Which solvable potential comes closest to a Coulomb centre inside an attractive shell in five dimensions?

In the continuum in five dimensions, H = −½∇² + V(r) in atomic units, with V(r) = −1/r − e^(−(r − 6)²). With n radial nodes, bound the levels (n = 0, ℓ = 1), (n = 1, ℓ = 0), (n = 1, ℓ = 1) and (n = 2, ℓ = 0) by pointwise comparison with solvable potentials. Errors, in brackets, are relative to the binding energy.

Bounds are rounded outwards (lower ones down, upper ones up). Errors and the gap come from the printed numbers.

Let U be V plus the centrifugal term. If U − W ≥ c everywhere, min–max puts each level above c plus W's level, and U − W ≤ c puts it below. Each c is proved in interval arithmetic, for rounded parameters. Only some of the forms tried are listed. On each side the last is the best, leaving aside any that barely improves on a simpler one. Errors are measured from the middle of the node count's interval.

For n = 0, ℓ = 1, U = −1/r − e^(−(r − 6)²) + 3/r², and a validated node count gives −0.5583 < E < −0.5582.
- The Morse form, W = ½[α²b²(e^(−2α(r − s)) − 2e^(−α(r − s)))], has the level ½[−α²(b − n − ½)²] if b > n + ½, on the whole line, which only lowers it. With α = 0.2, s = 5.63 and b = 7.28: W = 1.059968[e^(−0.4(r − 5.63)) − 2e^(−0.2(r − 5.63))] and U − W ≥ −0.029, tightest at r ≈ 1.5, 6.0 and 39. Adding ½[−(0.2·6.78)²] ≈ −0.9194 gives E ≥ −0.949 (70%).
- The Kratzer form, W = ½[s(s − 1)/r² − b/r], has the level ½[−b²/(2n + 2s)²]. With s = 39.9 and b = 525: W = 776.055/r² − 262.5/r and U − W ≤ 21.2176, tightest at r ≈ 5.4 and 6.9. Adding ½[−(525/79.8)²] ≈ −21.6413 gives E ≤ −0.423 (24%).
- The pseudoharmonic form, W = ½[s(s − 1)/r² + b²r²], has the level ½[b(4n + 2s + 1)]. With s = 21.1 and b = 0.578: W = 212.055/r² + 0.167042r² and U − W ≤ −12.9169, tightest at r ≈ 5.4 and 6.7. Adding ½[0.578·43.2] ≈ 12.4848 gives E ≤ −0.432 (23%).
The gap is 93%. This is how far the two best curves lie from U:
r | 4.2 | 5.2 | 6 | 6.8 | 7.9
probability inside r | 2% | 16% | 50% | 84% | 98%
Morse, below | 0.866 | 0.472 | 0.0002 | 0.433 | 0.842
pseudoharmonic, above | 2.158 | 0.051 | 0.070 | 0.003 | 1.012

For n = 1, ℓ = 0, U = −1/r − e^(−(r − 6)²) + 1/r², and a validated node count gives −0.08617 < E < −0.08616.
- The search found no useful lower bound of this kind.
- Coulomb, with s = 2 and b = 2: W = 1/r² − 1/r and U − W ≤ 0, tightest at r = 0 and ∞. Adding ½[−(2/6)²] ≈ −0.05556 gives E ≤ −0.0555 (36%).

For n = 1, ℓ = 1, U = −1/r − e^(−(r − 6)²) + 3/r², and a validated node count gives −0.04439 < E < −0.04438.
- The search found no useful lower bound of this kind.
- Oscillator, with s = 3 and b = 0.00613: W = 3/r² + 0.00001878845r² and U − W ≤ −0.05024, tightest at r ≈ 30. Adding ½[0.00613·11] ≈ 0.03372 gives E ≤ −0.0165 (63%).
- Coulomb, with s = 3 and b = 2: W = 3/r² − 1/r and U − W ≤ 0, tightest at r = 0 and ∞. Adding ½[−(2/8)²] ≈ −0.03125 gives E ≤ −0.0312 (30%).

For n = 2, ℓ = 0, U = −1/r − e^(−(r − 6)²) + 1/r², and a validated node count gives −0.04530 < E < −0.04529.
- The search found no useful lower bound of this kind.
- Coulomb, with s = 2 and b = 2: W = 1/r² − 1/r and U − W ≤ 0, tightest at r = 0 and ∞. Adding ½[−(2/8)²] ≈ −0.03125 gives E ≤ −0.0312 (31%).